Energy bounds for the spin-1 XXZ chain with correlated random bonds

An infinite chain has spins Sₙ of length 1 (ħ = 1). A bond of type A adds 0.75 (SˣₙSˣₙ₊₁ + SʸₙSʸₙ₊₁) + 1.5 SᶻₙSᶻₙ₊₁ to H, and one of type B adds SˣₙSˣₙ₊₁ + SʸₙSʸₙ₊₁ + 2 SᶻₙSᶻₙ₊₁. The letters form a Markov chain: A follows A with probability 1/4, and follows B with probability 1. Bound the ground-state energy per site, e.

Bounds are rounded outwards (lower ones down, upper ones up). Gaps come from the printed bounds.

A and B have frequencies 4/7 and 3/7. Share each term equally among the windows of three spins that hold it. H is the sum of the windows' operators, so e is at least the mean of their lowest levels.

bonds | frequency | operator | lowest level
AA | 1/7 | 0.375 (Sˣ₁Sˣ₂ + Sʸ₁Sʸ₂) + 0.75 Sᶻ₁Sᶻ₂ + 0.375 (Sˣ₂Sˣ₃ + Sʸ₂Sʸ₃) + 0.75 Sᶻ₂Sᶻ₃ | −1.6946
AB | 3/7 | 0.375 (Sˣ₁Sˣ₂ + Sʸ₁Sʸ₂) + 0.75 Sᶻ₁Sᶻ₂ + 0.5 (Sˣ₂Sˣ₃ + Sʸ₂Sʸ₃) + Sᶻ₂Sᶻ₃ | −1.9818
BA | 3/7 | 0.5 (Sˣ₁Sˣ₂ + Sʸ₁Sʸ₂) + Sᶻ₁Sᶻ₂ + 0.375 (Sˣ₂Sˣ₃ + Sʸ₂Sʸ₃) + 0.75 Sᶻ₂Sᶻ₃ | −1.9818

So e ≥ −1.9408.

On four spins equal shares give −1.9376. Shares may depend on the word, if they still add up along the chain. These optimized and rounded ones do better:

bonds | frequency | operator | lowest level
AAA | 1/28 | 0.25 (Sˣ₁Sˣ₂ + Sʸ₁Sʸ₂) + 0.25 (Sˣ₂Sˣ₃ + Sʸ₂Sʸ₃) + 1.5 Sᶻ₂Sᶻ₃ + 0.25 (Sˣ₃Sˣ₄ + Sʸ₃Sʸ₄) | −1.7065
AAB | 3/28 | 0.25 (Sˣ₁Sˣ₂ + Sʸ₁Sʸ₂) + 0.25 (Sˣ₂Sˣ₃ + Sʸ₂Sʸ₃) + 1.25 Sᶻ₂Sᶻ₃ + 0.25 (Sˣ₃Sˣ₄ + Sʸ₃Sʸ₄) + 0.25 Sᶻ₃Sᶻ₄ | −1.6588
ABA | 3/7 | 0.25 (Sˣ₁Sˣ₂ + Sʸ₁Sʸ₂) + 0.25 Sᶻ₁Sᶻ₂ + 0.5 (Sˣ₂Sˣ₃ + Sʸ₂Sʸ₃) + 1.5 Sᶻ₂Sᶻ₃ + 0.25 (Sˣ₃Sˣ₄ + Sʸ₃Sʸ₄) + 0.25 Sᶻ₃Sᶻ₄ | −2.2208
BAA | 3/28 | 0.25 (Sˣ₁Sˣ₂ + Sʸ₁Sʸ₂) + 0.25 Sᶻ₁Sᶻ₂ + 0.25 (Sˣ₂Sˣ₃ + Sʸ₂Sʸ₃) + 1.25 Sᶻ₂Sᶻ₃ + 0.25 (Sˣ₃Sˣ₄ + Sʸ₃Sʸ₄) | −1.6588
BAB | 9/28 | 0.25 (Sˣ₁Sˣ₂ + Sʸ₁Sʸ₂) + 0.25 Sᶻ₁Sᶻ₂ + 0.25 (Sˣ₂Sˣ₃ + Sʸ₂Sʸ₃) + Sᶻ₂Sᶻ₃ + 0.25 (Sˣ₃Sˣ₄ + Sʸ₃Sʸ₄) + 0.25 Sᶻ₃Sᶻ₄ | −1.6616

So e ≥ −1.9023.

From above, cut the chain into blocks in symmetrized ground states, so that cut bonds average to zero. For example, open blocks have ground energies −2.049 for A, −2.732 for B, −5.072 for AAA, −5.678 for AAB, −5.581 for ABA and −6.293 for BAB. Cuts chosen from left to right, each after seeing the bonds of the longest allowed block and the next bond, give e ≤ −1.229 for blocks of up to 2 spins, −1.496 for 4, −1.614 for 6 and −1.677 for 8.

In the optimized lower bounds below, each window may pass to the next any operator on their common spins, which can beat the shares printed above. A gap is the distance to −1.677, as a fraction of |e| ≈ 1.677.

spins | words | equal shares | gap | optimized | gap | time
3 | 3 | −1.9408 | 16% | −1.911 | 14% | 0.1 s
4 | 5 | −1.9376 | 16% | −1.898 | 13% | 0.6 s
5 | 8 | −1.905 | 14% | −1.873 | 12% | 7 s

Hence −1.873 ≤ e ≤ −1.677. The lower bound comes from the optimized windows of five spins in this table, by a separate certificate that is not printed. As an uncertified estimate, a matrix-product state on a typical sample of 1500 bonds has −1.866 per site.